An electron around a charged core in a spherical shell: local-energy bounds

In effective atomic units, H = −½∇² − 1/r acts in the 3D continuum region 2 < r < 8, with ψ = 0 on both walls. Bound E, the lowest level with ℓ = 0, from both sides. Levels are counted within that sector.

Bounds, including intermediate ones, are rounded outwards (lower ones down, upper ones up). Gaps and shortfalls come from the printed numbers.

Since −1/r ≥ −0.5, and the lowest level without it is at least 0.137, E ≥ −0.3630. Removing the walls at r = 2 and 8 lowers every level, to the Coulomb level n = 1, so E ≥ −1²/(2·1²) = −0.5000.

Put r = 2 + 6x and write the radial function as f(x)/r. On 0 < x < 1,
  Hf = [−(1 + 3x)f″ − 36f]/(72 + 216x).
The boundary conditions are f(0) = 0 and f(1) = 0. If f > 0 inside, E lies between the extremes of the local energy e = Hf/f (Barta). For e to stay finite, f needs f″(0) = 0 and f″(1) = 0.

Degree 4 allows:
  f = x(1 − x)(1 + x − x²) = x − 2x³ + x⁴,
  f′ = 1 − 6x² + 4x³,
  f″ = −12x + 12x²,
  (72 + 216x)·Hf = −24x + 24x² + 36x³ − 36x⁴,
  e = (−2 + 3x²)/(6 + 24x + 12x² − 18x³).
Expand both polynomials in x^j(1 − x)^(3 − j):
j | numerator | denominator | ratio
0 | −2 | 6 | −0.333
1 | −6 | 42 | −0.143
2 | −3 | 78 | −0.038
3 | 1 | 24 | 0.042
The denominators are positive, so f has no other zero and e is a weighted mean of the ratios. Rows 0 and 3, rounded outwards, prove −0.334 ≤ E ≤ 0.042.

Degree 9 does better:
  f = x(1 − x)(100 + 100x − 404x² + 496x³ − 365x⁴ + 179x⁵ − 55x⁶ + 8x⁷) = 100x − 504x³ + 900x⁴ − 861x⁵ + 544x⁶ − 234x⁷ + 63x⁸ − 8x⁹,
  f′ = 100 − 1512x² + 3600x³ − 4305x⁴ + 3264x⁵ − 1638x⁶ + 504x⁷ − 72x⁸,
  f″ = −3024x + 10800x² − 17220x³ + 16320x⁴ − 9828x⁵ + 3528x⁶ − 576x⁷,
  (72 + 216x)·Hf = −576x − 1728x² + 2964x³ + 2940x⁴ − 8136x⁵ + 6372x⁶ − 1584x⁷ − 540x⁸ + 288x⁹,
  e = (−48 − 192x + 55x² + 300x³ − 378x⁴ + 153x⁵ + 21x⁶ − 24x⁷)/(600 + 2400x − 624x² − 4296x³ + 6738x⁴ − 5496x⁵ + 2892x⁶ − 942x⁷ + 144x⁸).
Expand both polynomials in x^j(1 − x)^(8 − j):
j | numerator | denominator | ratio
0 | −48 | 600 | −0.080000
1 | −576 | 7200 | −0.080000
2 | −2633 | 32976 | −0.079846
3 | −6090 | 75960 | −0.080174
4 | −8133 | 101898 | −0.079815
5 | −6667 | 83616 | −0.079734
6 | −3339 | 41712 | −0.080049
7 | −933 | 11682 | −0.079866
8 | −113 | 1416 | −0.079802
Rows 3 and 5, rounded outwards, prove −0.080174 ≤ E ≤ −0.079733. Subdivision sharpens that to −0.080000 ≤ E ≤ −0.079802, with e least at x = 0.

The next level in the sector is Δ ≈ 0.405 higher. Polynomials fitted to flatten e about a numerical solution's energy, checked exactly, give:
degree | lower | upper | gap/Δ | seconds
6 | −0.096 | −0.066 | 0.074 | 0.007
8 | −0.08011 | −0.07972 | 9.6e-4 | 0.01
10 | −0.079931 | −0.079918 | 3.2e-5 | 0.01
12 | −0.0799258 | −0.0799241 | 4.2e-6 | 0.02
15 | −0.079924962 | −0.079924911 | 1.3e-7 | 0.02

At E ≈ −0.07992 the eigenfunction's series begins x − 5.04x³ + 9x⁴ − 8.58x⁵, and f/100 begins x − 5.04x³ + 9x⁴ − 8.61x⁵. The printed f of degree 9 has ⟨r⟩ ≈ 4.731, against 4.731 for the eigenfunction (both uncertified). Its bounds are 4.9e-4 Δ apart, while its mean energy is only 5.4e-9 Δ above E (from unrounded values). The comparison bounds fall short of the best upper bound by 0.70 Δ (potential's minimum) and 1.0 Δ (free atom).

The sector's lowest level of H + gr² is concave in g, with slope ⟨r²⟩. Local-energy bounds put it above −0.0775720 at g = 0.0001, above −0.0822834 at g = −0.0001 and below −0.0799249 at g = 0. The two chords give 23.529 ≤ ⟨r²⟩ ≤ 23.585.